Heat-bath dynamics of the paths of a 4-state Markov chain

A doubly infinite sequence of the letters a, b, c, d is a stationary Markov chain, whose transition matrix is [[1,1,1,1], [2,1,0,1], [2,1,1,0], [1,2,1,0]]/4. At rate 1 each site is redrawn given all the others. Bound the generator's gap Δ in equilibrium.

All bounds are rounded outwards (lower ones down, upper ones up). The percentage width comes from the printed bounds, as does the percentage after “at least”, which is rounded down.

Minus the generator is H = Σhᵢ, with projectors hᵢ = 1 − (conditional average over site i). In each context, with a dot for that site, the odds of a:b:c:d are
1:2:2:1 in a·a
1:1:1:2 in a·b
1:0:1:1 in a·c
1:1:0:0 in a·d
2:2:0:1 in b·a
2:1:0:2 in b·b
2:0:0:1 in b·c
2:1:0:0 in b·d c·d
1:1:1:0 in c·a
2:1:1:0 in c·b
2:0:1:0 in c·c
1:4:2:0 in d·a
1:2:1:0 in d·b
1:0:1:0 in d·c
1:2:0:0 in d·d
The moves connect all fillings of 2 or more sites, so only constants are invariant.

Path coupling gives Δ ≥ κ if a one-site difference between two copies always heals faster, by κ, than it spreads. The same update rule extends to forbidden configurations, so the copies may pass through those. The difference heals at rate 1, and spreads at the total variation by which it shifts a neighbour's law. When the site beyond is a, b, c, d, that is:
difference | left | right | worst total
a/b | 4/15, 1/5, 1/6, 3/28 | 1/3, 1/5, 1/3, 1/6 | 3/5
a/c | 1/3, 2/5, 1/3, 4/7 | 1/6, 2/5, 1/3, 1/6 | 34/35
a/d | 1/2, 4/15, 1/3, 2/7 | 5/21, 2/5, 1/3, 1/6 | 9/10
b/c | 4/15, 4/15, 1/4, 1/2 | 1/3, 2/5, 1/3, 0 | 9/10
b/d | 3/5, 2/5, 1/4, 1/4 | 16/35, 11/20, 1/2, 1/3 | 23/20
c/d | 2/3, 1/3, 1/3, 2/3 | 5/21, 1/4, 1/6, 1/3 | 1
So κ = 1 − 23/20 = −3/20, which fails.

H² is H plus anticommutators, and only nearby ones can be negative. They obey {hᵢ,hⱼ} ≥ −c(hᵢ + hⱼ), with c the largest canonical correlation below 1 between the two sites, given the rest. The leading cases, one for each nonzero value:
context | joint weights | c²
a··a | [[1,2,2,1], [2,2,0,1], [2,2,2,0], [1,4,2,0]] | 14175x³ − 3384x² + 214x − 4 = 0, x = 0.1513
a··b | [[1,1,1,2], [2,1,0,2], [2,1,1,0], [1,2,1,0]] | 18000x³ − 6090x² + 437x − 8 = 0, x = 0.2475
a··c | [[1,0,1,1], [2,0,0,1], [2,0,1,0], [1,0,1,0]] | (12x − 1)(9x − 2) = 0, x = 2/9
b··a | [[2,4,4,2], [2,2,0,1], [0,0,0,0], [1,4,2,0]] | 7875x² − 1515x + 64 = 0, x = 0.1297
b··b | [[2,2,2,4], [2,1,0,2], [0,0,0,0], [1,2,1,0]] | 5625x² − 1275x + 58 = 0, x = (17 + √57)/150
b··c | [[2,0,2,2], [2,0,0,1], [0,0,0,0], [1,0,1,0]] | 405x² − 90x + 4 = 0, x = (5 + √5)/45
c··b | [[2,2,2,4], [2,1,0,2], [2,1,1,0], [0,0,0,0]] | (15x − 1)(240x − 31) = 0, x = 31/240
d··a | [[1,2,2,1], [4,4,0,2], [2,2,2,0], [0,0,0,0]] | 3780x² − 894x + 29 = 0, x = 0.1977
d··b | [[1,1,1,2], [4,2,0,4], [2,1,1,0], [0,0,0,0]] | 2800x² − 665x + 31 = 0, x = 0.1738
d··c | [[1,0,1,1], [4,0,0,2], [2,0,1,0], [0,0,0,0]] | 63x² − 18x + 1 = 0, x = (3 + √2)/21
So c ≤ 0.498: H² ≥ (1 − 2c)H gives Δ ≥ 0.004.

The transfer matrix on a, b, c, d is [[1,1,1,1], [2,1,0,1], [2,1,1,0], [1,2,1,0]]/4. From (x − 1)(64x³ + 16x² − 1) = 0 its top eigenvalue is 1, with left vector (29, 23, 14, 13) and right (1, 1, 1, 1). So P(aa) = 29/316, P(ab) = 29/316, P(ac) = 29/316, P(ad) = 29/316, P(ba) = 23/158, P(bb) = 23/316, P(bd) = 23/316, P(ca) = 7/79, P(cb) = 7/158, P(cc) = 7/158, P(da) = 13/316, P(db) = 13/158, P(dc) = 13/316.

Upper bounds. A test function Σₓe^(ikx)uₓ gives Δ ≤ f/S, its Dirichlet form over its variance, per site. Below, [w] is 1 where the string w occurs and 0 elsewhere. For u = [d] at k = π, f sums probability × rate × |change|² over one direction of each move that contributes: (d→b)b 13/158 × 1/5 × 1; a(d→a)a 29/1264 × 1/6 × 1; a(d→a)b 29/632 × 1/5 × 1; a(d→a)c 29/1264 × 1/3 × 1; a(d→b)a 29/1264 × 1/3 × 1; a(d→c)a 29/1264 × 1/3 × 1; a(d→c)b 29/632 × 1/5 × 1; a(d→c)c 29/1264 × 1/3 × 1; b(d→a)a 23/1264 × 2/5 × 1; b(d→a)b 23/632 × 2/5 × 1; b(d→a)c 23/1264 × 2/3 × 1; b(d→b)a 23/1264 × 2/5 × 1. S is the Fourier sum of the covariances at all distances, and both come from unrounded values. The best few distinct bounds from each length of string, with k the best multiple of π/2 or π/3 for each u:
u | mean | covariance at distance 0, 1, … | k | S | f | Δ ≤
[a] | 29/79 | 1450/6241, −0.0430, 145/49928 | π | 174/553 | 0.2013 | 0.640
[d] | 13/79 | 858/6241, −169/6241, 377/99856 | π | 754/3871 | 0.1105 | 0.568
[a] − [d] | 16/79 | 3062/6241, −0.0822, 60/6241 | π | 2542/3871 | 0.421 | 0.642
[b] − [d] | 10/79 | 2744/6241, −0.0983, 0.0101 | π | 2480/3871 | 0.3474 | 0.543
[bd] | 23/316 | 0.0675, −529/99856, 0.00380 | π | 0.0873 | 655/7584 | 0.990
[db] | 13/158 | 0.0755, −169/24964, 351/99856 | π | 0.0932 | 0.0841 | 0.903
Optimizing u on 2, 3, 4, 5 sites (9, 30, 99, 327 parameters, 0.4 s) gives Δ ≤ 0.4403, 0.4332, 0.4327, 0.4326 at k = 37π/48.

Lower bounds. Let εₘ be the least nonzero level of m consecutive terms with the worst fixed boundary. Terms more than 1 apart commute, so their products are ≥ 0, and ‖h‖ ≤ 1. Squaring the block and adding its translates, as Knabe did, then gives Δ ≥ (mεₘ − 1)/(m − 1). Gosset and Mozgunov's weights j(m + 1 − j) on the terms give (25/21)(ε₄ − 1/5) at m = 4. A semidefinite program also finds a γ for which H² − γH splits into positive m-term pieces and positive distant products, so Δ ≥ γ.
m | largest matrix | εₘ ≥ | that boundary | Knabe | Gosset–Mozgunov | unknowns in the program | γ | seconds
2 | 13 | 0.5025 | a…b | 0.005 | 0.005 | 40 | 0.299 | 0.07
3 | 43 | 0.4929 | b…b | 0.239 | 0.267 | 598 | 0.417 | 0.3
4 | 142 | 0.4767 | a…c | 0.302 | 0.329 | 7063 | 0.4305 | 64

So 0.4305 ≤ Δ ≤ 0.4326, a width of 0.49% of the upper bound. The level ε₄ exceeds Δ by at least 10%.